Certified bond orders and charges of 1,2,4-triazine in the Hubbard model

The molecule is C₃H₃N₃, with the SMILES c1cnncn1. Its six heavy atoms, numbered in that order, have one π orbital each, and the six bonds are 1–2–3–4–5–6 and 1–6. The Hamiltonian is H = −t Σ hᵢⱼ + Σ εᵢnᵢ + U Σ nᵢ↑nᵢ↓, where hᵢⱼ = Σσ (c†ᵢσ cⱼσ + h.c.) hops along a bond. Here t = 1 and U = 2, so energies are in units of t. The site energy εᵢ is −0.5 on nitrogens 3, 4 and 6, and 0 elsewhere.

Consider the lowest state of this finite lattice model with six π electrons and total spin S = Sᶻ = 0, or the equal mixture if there are several. We bound its expectation values of 12 local operators X, such as h₂₃, n₆, n₅↑n₅↓ and S₂·S₃. A bond's order is ⟨hᵢⱼ⟩/2.

Bounds are rounded outwards (lower ones down, upper ones up). Ratios and percentages come from the printed numbers.

The Hückel levels are −2.279, −1.400, −1.115, 0.615, 0.900 and 1.779, so six free electrons close a shell below a gap of 1.730. Atom by atom, the frontier orbitals are (0.43, 0.57, 0.22, −0.44, −0.49, −0.10) at −1.115 and (0.44, 0.22, −0.57, 0.43, 0.10, −0.49) at 0.615. A Lanczos vector of spin 0 over 400 determinants shows that the lowest singlet has ⟨H⟩ ≤ −6.9591, against −6.5585 for the best determinant found, a correlation energy of 0.4006. So that singlet's ⟨X⟩ lies between the least and greatest values over all moments that obey its ceiling on ⟨H⟩, make ⟨A†B⟩ a positive semidefinite matrix, and have ⟨A†Z⟩ = 0 for Z = Σnᵢ − 6 and the total Sᶻ and S⁺. They are also invariant under spin rotations. A and B run over 1, cᵢσ, nᵢ, nᵢ↑nᵢ↓, cᵢ↑cᵢ↓ and the spins Sᵢ and the families below, together with adjoints, spin-rotated images and i ↔ j.

level | added | moments | ⟨H⟩ ≥ | room under the ceiling | room/correlation energy | seconds for all X
1 | nᵢ↓cᵢ↑ on the 6 atoms | 162 | −7.1427 | 0.1836 | 46% | 2.3
2 | Sᶻᵢcⱼ↑ + S⁻ᵢcⱼ↓ on the 6 bonds; Sᶻᵢcₖ↑ + S⁻ᵢcₖ↓ on the 6 pairs i, k two bonds apart | 534 | −7.0109 | 0.0518 | 13% | 12
3 | c†ⱼ↓cᵢ↑cᵢ↓ on the 6 bonds; c†ᵢσ cⱼσ′ and cᵢσ cⱼσ′ on the 6 bonds; nᵢcⱼ↑ on the 6 bonds | 1260 | −6.9774 | 0.0183 | 4.6% | 87
4 | stationarity conditions, ⟨[H, A†B]⟩ = 0, true of any eigenstate, for A and B of the form cᵢ↑ or nᵢ↓cᵢ↑ | 1260 | −6.9772 | 0.0181 | 4.5% | 83

Each end of each interval on ⟨X⟩ has its own verified certificate.

X | free electrons | level 1 | level 2 | level 3 | level 4 | trial state
h₁₂ | 1.290 | [0.71, 1.64] | [0.98, 1.48] | [1.090, 1.385] | [1.192, 1.291] | 1.246
h₁₆ | 1.333 | [0.73, 1.65] | [1.00, 1.49] | [1.114, 1.406] | [1.215, 1.313] | 1.270
h₂₃ | 1.360 | [0.73, 1.66] | [1.01, 1.50] | [1.122, 1.412] | [1.222, 1.320] | 1.277
h₃₄ | 1.290 | [0.71, 1.64] | [0.98, 1.48] | [1.090, 1.385] | [1.192, 1.291] | 1.246
h₄₅ | 1.333 | [0.73, 1.65] | [1.00, 1.49] | [1.114, 1.406] | [1.215, 1.313] | 1.270
h₂₃ − h₁₂ | 0.070 | [−0.81, 0.84] | [−0.42, 0.47] | [−0.238, 0.297] | [−0.057, 0.117] | 0.031
n₅ | 0.849 | [0.64, 1.20] | [0.77, 1.08] | [0.8312, 1.0099] | [0.9054, 0.9345] | 0.9199
n₆ | 1.151 | [0.80, 1.36] | [0.92, 1.23] | [0.9901, 1.1688] | [1.0655, 1.0946] | 1.0801
n₅↑n₅↓ | 0.180 | [0.01, 0.30] | [0.070, 0.225] | [0.0978, 0.1910] | [0.1328, 0.1534] | 0.1442
n₆↑n₆↓ | 0.331 | [0.05, 0.42] | [0.127, 0.322] | [0.1646, 0.2819] | [0.2095, 0.2374] | 0.2243
S₁·S₂ | −0.156 | [−0.62, 0.62] | [−0.35, −0.13] | [−0.302, −0.177] | [−0.264, −0.207] | −0.231
S₂·S₃ | −0.173 | [−0.62, 0.62] | [−0.36, −0.14] | [−0.312, −0.188] | [−0.274, −0.219] | −0.243

Level 3 proves that the interaction lowers ⟨S₂·S₃⟩. Level 4 proves that the interaction lowers ⟨n₅↑n₅↓⟩, that atom 6 has a negative π charge and that atom 5 has a positive π charge. No level proves that bond 2–3 has a higher order than 1–2, as in the trial state. Subtracting level 4's intervals of h₂₃ and h₁₂ would give [−0.069, 0.128], 1.13 times as wide as bounding the difference itself. Stationarity narrows the intervals by 54% for S₁·S₂ up to 84% for n₆.

A worse trial state raises the ceiling. At level 3 the interval for h₁₂ then grows like this:

ceiling raised by | room | interval | width/√room
0 | 0.0183 | [1.090, 1.385] | 2.2
0.02 | 0.0383 | [1.019, 1.445] | 2.2
0.05 | 0.0683 | [0.940, 1.507] | 2.2
0.3 | 0.3183 | [0.555, 1.754] | 2.1

From the first row to the third, the width goes as the room to the power 0.50, near the ½ expected if the least energy at fixed ⟨X⟩ is quadratic in ⟨X⟩.